Casimir bounds for Mn₁₅ as a 15-site fragment of the kagome lattice

Sites 1…6, 10…15 are Mn⁴⁺ (s = 3/2); sites 7, 8, 9 are Mn³⁺ (s = 2). H = Σ J Sᵢ·Sⱼ over 22 bonds (model values, cm⁻¹):
J = 40 on 3–7, 4–8, 5–8, 6–9, 7–10, 8–11, 8–12, 9–13
J = 10 on 1–3, 1–4, 2–5, 2–6, 3–4, 4–5, 5–6, 10–11, 10–14, 11–12, 11–14, 12–13, 12–15, 13–15
Bound E₀, the lowest of its 2.1×10⁹ energies, by splitting H into solvable pieces.

Bounds are rounded outwards (lower ones down, upper ones up). Gaps, the slack and its shares come from the printed numbers.

If H is a sum of pieces, E₀ is at least the sum of their lowest eigenvalues. S(A) sums the spins on the sites A, so S(A)² = Σ s(s+1) + 2Σ Sᵢ·Sⱼ. Two such spins of sizes a and b, coupled to c (written a ⊗ b → c), have S(A)·S(B) = [c(c+1) − a(a+1) − b(b+1)]/2. Images are under the 4 symmetries generated by (1 2)(3 6)(4 5)(7 9)(10 13)(11 12)(14 15) and (1 14)(2 15)(3 10)(4 11)(5 12)(6 13).

Minimizing each bond, E₀ ≥ −14×10×(3/2)×(3/2 + 1) − 8×40×(3/2)×(2 + 1) = −1965. That would need S₄·S(1,3,5,8) = −3×3.75 − 4.5 = −15.75, below its minimum −11.25.

A star is a site with some of its neighbours. A linear program shares the couplings among stars:
  5 S₄·S(1,3,5,8) ≥ −5×(3/2)×(13/2 + 1) = −56.25; likewise S₅·S(2,4,6,8), S₁₁·S(8,10,12,14) and S₁₂·S(8,11,13,15)
  35 S₈·S(4,5,11,12) ≥ −35×2×(6 + 1) = −490
  5 S₃·S(1,4,7) ≥ −5×(3/2)×(5 + 1) = −45; likewise S₆·S(2,5,9), S₁₀·S(7,11,14) and S₁₃·S(9,12,15)
  5 S₁·S(3,4) ≥ −5×(3/2)×(3 + 1) = −30; likewise S₂·S(5,6), S₁₄·S(10,11) and S₁₅·S(12,13)
  35 S₇·S(3,10) ≥ −35×2×(3 + 1) = −280; likewise S₉·S(6,13)
Pairs in several pieces get their full J: 2×5 = 10 on 1–3, 1–4, 3–4, 4–5; 35 + 5 = 40 on 3–7, 4–8 (and pairs equivalent by symmetry). So E₀ ≥ −4×56.25 − 490 − 4×45 − 4×30 − 2×280 = −1575. No weights do better: ⟨Sᵢ·Sⱼ⟩ = −2.75 on 1–3, 2–6, 10–14, 13–15; −3.25 on 1–4, 2–5, 11–14, 12–15; −2.25 on 3–4, 4–5, 5–6, 10–11, 11–12, 12–13; −4 on 3–7, 6–9, 7–10, 9–13; −3.5 on 4–8, 5–8, 8–11, 8–12 obeys all such inequalities at this energy. But it makes S(1,3,4)² = 11.25 + 2×(−2.75 − 3.25 − 2.25) = −5.25, below its minimum 0.75.

Adding triangles:
  30 S₈·S(4,5,11,12) ≥ −30×2×(6 + 1) = −420
  5 S(1,3,4)² ≥ 5×(1/2)×(3/2) = 3.75; likewise S(2,5,6)², S(10,11,14)² and S(12,13,15)²
  5 S(4,5,8)² ≥ 0; likewise S(8,11,12)²
  40 S₇·S(3,10) ≥ −40×2×(3 + 1) = −320; likewise S₉·S(6,13)
Pairs in several pieces get their full J: 30 + 10 = 40 on 4–8 (and pairs equivalent by symmetry). Subtract the squares' s(s+1) terms, 10×6 + 80×3.75 = 360. So E₀ ≥ −420 + 4×3.75 − 2×320 − 360 = −1405.

S(A)², S(B)² and S(A)·S(B) commute, so mixed pieces are solvable too, bonded or not:
  40 S₈·S(4,5,11,12) + 5 S(4,5,11,12)² is least at 2 ⊗ 6 → 4: 40×(−14) + 5×42 = −350
  5 S(1,3,4)² ≥ 5×(1/2)×(3/2) = 3.75; likewise S(2,5,6)², S(10,11,14)² and S(12,13,15)²
  40 S₇·S(3,10) ≥ −40×2×(3 + 1) = −320; likewise S₉·S(6,13)
  −10 S₄·S₁₁ ≥ −10×(3/2)×(3/2) = −22.5; likewise S₅·S₁₂
  −10 S₄·S₁₂ ≥ −10×(3/2)×(3/2) = −22.5; likewise S₅·S₁₁
Pairs in several pieces get their full J: 10 − 10 = 0 on 4–11, 4–12 (and pairs equivalent by symmetry). Subtract the squares' s(s+1) terms, 80×3.75 = 300. So E₀ ≥ −350 + 4×3.75 − 2×320 − 2×22.5 − 2×22.5 − 300 = −1365.

Any state's mean energy bounds E₀ from above. A collinear state with 4, 5, 7, 9, 11, 12 down frustrates 1–3, 2–6, 4–5, 10–14, 11–12, 13–15 and gives −8×120 − 8×22.5 + 6×22.5 = −1005. In a coupled state Sᵢ acts as gᵢS(A) (projection theorem), with g = 1 at first. Joining A to B adds the energy K times the product S(A)·S(B), where K = Σ J gᵢgⱼ over the bonds between them:
  Align S(1,14) to 3: g = 1/2.
  Align S(2,15) to 3: g = 1/2.
  Align S(3,10) to 3: g = 1/2.
  Align S(4,5,11,12) to 6: g = 1/4, inner bonds 2×10×2.25 = 45.
  Align S(6,13) to 3: g = 1/2.
  S(3,10) with S₇, 3 ⊗ 2 → 1: product (2 − 12 − 6)/2 = −8, K = 2×40×(1/2) = 40, energy −320; g scales by (12 − 8)/2 = 2 and −1.
  S(6,13) with S₉, 3 ⊗ 2 → 1: product (2 − 12 − 6)/2 = −8, K = 2×40×(1/2) = 40, energy −320; g scales by (12 − 8)/2 = 2 and −1.
  S(1,14) with S(3,7,10), 3 ⊗ 1 → 2: product (6 − 12 − 2)/2 = −4, K = 2×10×(1/2) = 10, energy −40; g scales by (12 − 4)/6 = 4/3 and −1/3.
  S(1,3,7,10,14) with S₈, 2 ⊗ 2 → 4: product (20 − 6 − 6)/2 = 4, K = 0, energy 0; g scales by 1/2 and 1/2.
  S(1,3,7,8,10,14) with S(4,5,11,12), 4 ⊗ 6 → 2: product (6 − 20 − 42)/2 = −28, K = 2×10×(1/4)×(1/3) + 2×10×(−1/6)×(1/4) + 4×40×(1/4)×(1/2) = 125/6, energy −1750/3; g scales by (20 − 28)/6 = −4/3 and 7/3.
  S(1,3,4,5,7,8,10,11,12,14) with S(2,15), 2 ⊗ 3 → 2: product (6 − 6 − 12)/2 = −6, K = 2×10×(1/2)×(7/12) = 35/6, energy −35; g scales by (6 − 6)/6 = 0 and 1.
  S(1…5,7,8,10,11,12,14,15) with S(6,9,13), 2 ⊗ 1 → 1: product (2 − 6 − 2)/2 = −3, K = 2×10×(1/2) + 2×10×0 = 10, energy −30.
So E₀ ≤ 45 − 2×320 − 40 − 1750/3 − 35 − 30 = −3850/3, with S = 1.

method | certified E₀ | relative gap to −1301.0
22 bonds | ≥ −1965.0 | 51%
+ 77 stars | ≥ −1575.0 | 21%
+ 6 triangles | ≥ −1405.0 | 8.0%
11 pieces as above | ≥ −1365.0 | 4.9%
SDP, ⟨O†O⟩ ≥ 0 for O linear in the spins (32 moments, <0.1 s) | ≥ −1667.9 | 28%
SDP, O quadratic (1485 moments, 2 s) | ≥ −1310.4 | 0.72%
collinear | ≤ −1005.0 | 23%
coupled | ≤ −1283.3 | 1.4%
matrix-product state (80 multiplets kept, S = 2, 4 s) | ≤ −1301.0 | 0

Uncertified ⟨Sᵢ·Sⱼ⟩, averaged over images, in the matrix-product state (coupled state in brackets): −1.16 (−1.75) on 1–3, −2.09 (−2.04) on 1–4, −0.64 (0.58) on 3–4, −3.97 (−4.00) on 3–7, 2.14 (2.25) on 4–5, −3.45 (−3.50) on 4–8. The last split's slack, −1301 + 1365 = 64, divides among its pieces by how far their means in that state (from unrounded correlations) exceed their minima:
piece | mean | minimum | share with images
5 S(1,3,4)² | 17.4 | 3.75 | 85%
40 S₇·S(3,10) | −318.0 | −320 | 6%
40 S₈·S(4,5,11,12) + 5 S(4,5,11,12)² | −347.9 | −350 | 3%
−10 S₄·S₁₂ | −21.64 | −22.5 | 3%
−10 S₄·S₁₁ | −21.79 | −22.5 | 2%
Rounding makes the shares total 99%.